Bottom of the lowest band, from local energies, in a rectangular lattice with plane group p2mm

A particle in the infinite continuum has H = −∇² + V, where

V = C₁ − C₂
C₁ = cos x
C₂ = cos x cos y

The coordinates are the phases bᵢ·r of the cell's reciprocal basis, so ∇² = ∂x² + 2∂y², with energies in units of ħ²b₁²/2m. Reciprocal vectors G = (h, j) have integer entries, and |G|² = h² + 2j². Bound the least energy E₀, which is measured from V's mean.

Bounds are rounded outwards (lower ones down, upper ones up). Percentages come from the printed numbers.

Term by term, V ≥ v = −(1×1 + 1×1) = −2. To improve on E₀ ≥ −2, write H = (∇ + ∇S)†·(∇ + ∇S) + ε, with S real and periodic. Here ε = V + ∇²S − |∇S|² is the local energy of exp(−S). The first term is nonnegative and annihilates exp(−S), so min ε ≤ E₀ ≤ max ε (Barta).

Build S from C₁ and C₂. Each symmetrized wave C below has −∇²C = tC, so its coefficient in ∇Cᵢ·∇Cⱼ is that in CᵢCⱼ times (tᵢ + tⱼ − t)/2.

wave | t | size at most
C₁ | 1 | 1
C₂ | 3 | 1
C₃ = cos y | 2 | 1
C₄ = cos 2x | 4 | 1
C₅ = cos 2x cos y | 6 | 1
C₆ = cos 2y | 8 | 1
C₇ = cos 2x cos 2y | 12 | 1

C₁² = 1/2 + (1/2) C₄, so |∇C₁|² = 1/2 − (1/2) C₄
C₁C₂ = (1/2) C₃ + (1/2) C₅, so ∇C₁·∇C₂ = (1/2) C₃ − (1/2) C₅
C₂² = 1/4 + (1/4) C₄ + (1/4) C₆ + (1/4) C₇, so |∇C₂|² = 3/4 + (1/4) C₄ − (1/4) C₆ − (3/4) C₇

For S = s₁C₁ + s₂C₂, ε has mean −0.5 s₁² − 0.75 s₂², and its terms include C₁ times 1 − s₁ and C₂ times −1 − 3 s₂.

The coefficients 1 and −1/3 would make ∇²S cancel V. Tuned for a term-by-term estimate, S = 0.24 C₁ − 0.33 C₂ gives
ε = −0.110475 + 0.76 C₁ − 0.01 C₂ + 0.0792 C₃ + 0.001575 C₄ − 0.0792 C₅ + 0.027225 C₆ + 0.081675 C₇.
The waves add up to at most 1.0389 in size, so E₀ ≥ −1.150.

Tuned for the true minimum, S = 0.46 C₁ − 0.32 C₂ gives
ε = −0.1826 + 0.54 C₁ − 0.04 C₂ + 0.1472 C₃ + 0.0802 C₄ − 0.1472 C₅ + 0.0256 C₆ + 0.0768 C₇.
At (π, π/2), ε ≈ −0.745, and subdivision proves −0.747 ≤ ε ≤ 0.59 everywhere.

Since min ε is concave in S, it can be maximized numerically, and then proved by subdivision. The listed waves join S in order of their terms' sizes in the last ε above. The shortfall is measured from the upper end of −0.497016 ≤ E₀ ≤ −0.497015, which Ritz's method and a Schur complement give in 508 fully symmetric functions (the ground state is positive, so it has that symmetry).

waves in S | rounded coefficients of C₁, C₂ | E₀ ≥ | relative shortfall | time
C₁ and C₂ | 0.46, −0.31 | −0.747 | 50% | 10 ms
+ C₃, C₅ | 0.67, −0.32 | −0.610 | 23% | 29 ms
+ C₄, C₆, C₇ | 0.76, −0.25 | −0.540 | 8.6% | 51 ms
+ 7 more from the previous row's ε | 0.84, −0.26 | −0.508 | 2.2% | 0.1 s
+ 14 more from the previous row's ε | 0.89, −0.29 | −0.49786 | 0.17% | 0.4 s

Add one wave to C₁ and C₂ and optimize again. C₃ with a rounded coefficient of 0.12 gives E₀ ≥ −0.649 (removing 39% of the shortfall), C₄ with 0.038 gives −0.718 (12%), C₅ with −0.046 gives −0.645 (41%), C₆ with −0.010 gives −0.733 (5.6%) and C₇ with 0.010 gives −0.679 (27%).

Second-order perturbation theory gives −1²×(1/2)/1 − 1²×(1/4)/3 ≈ −0.5833, which is provably too low, by about 17% of |E₀|.